Stark shift of 3,3-difluorocyclobutanone at 10 kV/cm

Treat 3,3-difluorocyclobutanone (SMILES O=C1CC(F)(F)C1) as a rigid rotor with principal axes a, b and c, ignoring nuclear spin. Its calculated dipole (B3LYP/def2-SVPD) is 0.63 D along the a axis and 0.17 D along the b axis. With no angular momentum about the field, a state is a function of the field's direction n = (x, y, z) in the frame (a, b, c). In GHz, with its rounded rotational constants, a coupling of 0.5034 per D·kV/cm and L = −i n×∇ on the unit sphere,

H = 5.572 L_x² + 1.855 L_y² + 1.811 L_z² − 3.17x − 0.86y.

Bound its lowest eigenvalue E, and how well 10 kV/cm orients the dipole. All claims are about this model, not about experiment.

Bounds, including derived ones and any figure marked "at least", are rounded outwards (lower ones down, upper ones up), and the field term's minimum is rounded down. Gaps and percentages come from the printed bounds.

The field term alone gives E ≥ −3.28459. To use the kinetic energy, take Barta's bound E ≥ min Hψ/ψ with ψ = exp(k·n). The linear part of this local energy is (3.666k_x − 3.17)x + (7.383k_y − 0.86)y, when k_z = 0, and the rest is −5.572(n×k)_x² − 1.855(n×k)_y² − 1.811(n×k)_z². Cancelling the linear part, with k ≈ (0.865, 0.116, 0), proves E ≥ −1.463. The better choice k = (0.64, 0.1, 0) has

Hψ/ψ ≈ −0.8238x − 0.1217y − 0.0181x² + 0.2318xy − 0.7418y² − 0.8155z².

Add 0.816(x² + y² + z² − 1), which is zero, and complete the squares:

0.7979(x + 0.1453y − 0.5162)² + 0.05738(y − 0.01776)² + 0.000472z² − 1.0286.

Done in exact fractions, this gives E ≥ −1.029.

From above, k = (0.75, 0.11, 0) has |⟨n⟩| = coth 2|k| − 1/(2|k|) = 0.441704, with |k| = 0.758024, and energy (0.441704/0.758024)(1.833·0.75² + 3.6915·0.11² − 3.17·0.75 − 0.86·0.11). Hence E ≤ −0.8136.

For a convergent ladder, keep the spherical harmonics up to J, and within the rest replace the field term by its minimum, about −3.28459. That lowers H and leaves only shell J + 1 coupled; higher shells lie above 1.811(J + 2)(J + 3) − 3.28459. At J = 0 the coupled levels solve E = −3.17²/[3(0.381 − E)] − 0.86²/[3(4.098 − E)], the rest of shell 1 lies at 4.142, and the bound is the least of all these.

J | lower | Ritz (upper) | gap/|E| | time
0 | −1.7 | 0 | 207% | 6 ms
1 | −0.834 | −0.783 | 6.2% | 4 ms
2 | −0.81960 | −0.81916 | 0.054% | 5 ms
3 | −0.8195360 | −0.8195346 | 0.00017% | 6 ms
4 | −0.81953582 | −0.81953580 | 2.4×10⁻⁶% | 6 ms

So the exponentials miss E by 26% from below and 0.72% from above, and the ladder passes them at J = 1 and J = 2. Second-order perturbation theory, −(3.17²/3.666 + 0.86²/7.383)/3 = −0.947, is too low by at least 0.12. Harmonic libration about the field, with quanta 3.449 and 3.723, gives half their sum less 3.28459, or 0.3014, too high by at least 1.1. Taken alone, the dipole along a gives [−0.79214, −0.79213] and the dipole along b gives [−0.033288, −0.033287]; their sum is too low by at least 0.0058.

E is concave in the field, and its slope against the relative field is −√(3.17² + 0.86²)⟨cos⟩, for the angle between dipole and field. At 9.9 and 10.1 kV/cm it is at least −0.805082 and −0.834078, against at most −0.819535 midway. So (−0.805082 + 0.819535)/0.01 ≤ √(3.17² + 0.86²)⟨cos⟩ ≤ (−0.819535 + 0.834078)/0.01, and for 3,3-difluorocyclobutanone ⟨cos⟩ lies in [0.4400, 0.4428]. The last Ritz state has ⟨n⟩ = (0.44, 0.064, 0), uncertified, for a dipole along (0.965, 0.262, 0). The next eigenvalue of this H, 3.666 above E without a field, lies in [4.064796, 4.064797] by the last row's matrices, which is 4.88433 to 4.88434 above it.

Gaps and ratios use the printed bounds unless stated. Intermediate decimals and uncertified values are each rounded from full precision. The comparisons with E use the table's best bounds, which are tighter than the worked exponentials'.